Is Seidl's plan optimal for three electrons with a softened Coulomb repulsion?

On a continuous line, the unit cells from x = 0 to 9 have constant densities ρ = A 0.45, B 0.5, C 0.3, D 0.1, E 0.2, F 0.4, G 0.5, H 0.4, J 0.15. Pairs at distance d repel with w = 1/√(d² + 30.25). V is the least mean repulsion of any plan, a joint distribution of the 3 positions with density ρ.

Bounds on V are rounded outwards (lower ones down, upper ones up), and percentages come from the printed numbers. Numbers after “at least” are rounded down, and those after “within” up, as is the constant κ.

With ∫xρ = 12.7 and ∫x²ρ = 75.20, the mean d² of a pair is at most (75.20 − 161.29/3) ≈ 21.4, which would need a fixed centre of mass. As w is falling and convex in d², V ≥ 0.417.

The running totals of ρ are 0.45, 0.95, 1.25, 1.35, 1.55, 1.95, 2.45, 2.85, 3. Seidl's plan puts particles where they reach t, t + 1 and t + 2, for t uniform in (0, 1), moving linearly through
t | positions | repulsion, at the unrounded positions
0 | 0, 2.17, 6.1 | 0.439
0.25 | 0.56, 3, 6.6 | 0.441
0.35 | 0.78, 4, 6.8 | 0.442
0.45 | 1, 4.5, 7 | 0.442
0.55 | 1.2, 5, 7.25 | 0.440
0.85 | 1.8, 5.75, 8 | 0.437
0.95 | 2, 6, 8.67 | 0.426
1 | 2.17, 6.1, 9 | 0.423
Integrating over t gives V ≤ 0.43821641. The plan would be optimal if w were convex in d, but w is concave below d ≈ 3.89. The tangent at d = 7 stays under w down to 0, and using it on that stretch makes w convex and gives V ≥ 0.42344724. The two differ because neighbours come within 2.17.

A plan on cell centres becomes a continuous one, with the same distances, when all particles slide together across their cells. This one gives V ≤ 0.43471:
probability | cells | d | repulsion, rounded
0.4 | AFG | 5, 6, 1 | 0.13453 + 0.12286 + 0.17889 = 0.43628
0.05 | AGG | 6, 6, 0 | 0.12286 + 0.12286 + 0.18182 = 0.42754
0.2 | BCH | 1, 6, 5 | 0.17889 + 0.12286 + 0.13453 = 0.43628
0.1 | BDH | 2, 6, 4 | 0.17087 + 0.12286 + 0.14704 = 0.44077
0.1 | BEH | 3, 6, 3 | 0.15962 + 0.12286 + 0.15962 = 0.44210
0.1 | BEJ | 3, 7, 4 | 0.15962 + 0.11233 + 0.14704 = 0.41899
0.05 | CCJ | 0, 6, 6 | 0.18182 + 0.12286 + 0.12286 = 0.42754

For a lower bound, take any plan and round each coordinate up or down at random, independently and without bias, to a mesh of spacing h. That adds a variance of h²/6 on average, so if w″ ≤ κ the repulsion rises by at most κh²/6 for each pair, or κh²/2 in all. Here w″ peaks at d² = 45.375, and κ = 0.00122 suffices. Whatever the plan, each cell's weight goes equally to its ends, giving node occupations m. So for any potential u on the nodes, the rounded plan costs at least the mesh bound, Σmu + min(repulsion − Σu), minimized over all their configurations. For h = 1, with an optimal u rounded:
x = 0, 1, 2, 3, 4, 5, 6, 7, 8, 9: m = 0.225, 0.475, 0.4, 0.2, 0.15, 0.3, 0.45, 0.45, 0.275, 0.075; u = 0.00902, 0.03213, 0.05308, 0.06182, 0.06548, 0.06416, 0.05967, 0.04531, 0.0222, 0
Rounded down, Σmu is 0.133303 and the minimum is 0.299169, with particles at 1, 6 and 7.

Finer meshes, with upper bounds from sliding plans across cells of side h (the best of which stands for V in gap/V), give
h | nodes | mesh bound | κh²/2, rounded up | V ≥ | V ≤ | gap/V | time
1 | 10 | 0.43247 | 0.00061 | 0.43186 | 0.43471 | 0.66% | 0.02 s
1/2 | 19 | 0.43330 | 0.00016 | 0.43314 | 0.43386 | 0.17% | 0.01 s
1/4 | 37 | 0.433520 | 0.000039 | 0.433481 | 0.433649 | 0.039% | 0.03 s
1/8 | 73 | 0.433567 | 0.000010 | 0.433557 | 0.433603 | 0.011% | 0.07 s
1/16 | 145 | 0.4335822 | 0.0000024 | 0.4335798 | 0.4335906 | 0.0025% | 0.3 s
1/32 | 289 | 0.43358561 | 0.00000060 | 0.43358501 | 0.43358778 | 0.00064% | 2 s

In the finest mesh plan, particles can coincide, and the centre of mass has variance 0.039, against 0.74 in Seidl's. A particle's mean distance to its nearest neighbour, by its cell, is (uncertified)
cell | A | B | C | D | E | F | G | H | J
Seidl's plan | 2.66 | 3.85 | 2.58 | 2.78 | 2.51 | 2.30 | 3.33 | 2.28 | 2.57
mesh plan | 5.06 | 2.07 | 0.63 | 2.00 | 2.61 | 1.10 | 0.90 | 4.15 | 4.79

The best of these bounds are 0.43358501 ≤ V ≤ 0.43358778, so Seidl's plan is too high by at least 1.0%. Changing the range in w = 1/√(d² + s), and taking the better of the mesh h = 1/16 and the bounds from Seidl's plan:
s | V ≥ | V ≤ | Seidl's plan | which is
2.25 | 0.7606 | 0.7607 | 0.7607 | optimal, as the tangent at d = 1.91 leaves w unchanged at all its distances
12.25 | 0.570197 | 0.570230 | 0.572336 | too high by at least 0.36%
81 | 0.29911 | 0.29913 | 0.30170 | too high by at least 0.85%
272.25 | 0.175248 | 0.175250 | 0.175869 | too high by at least 0.35%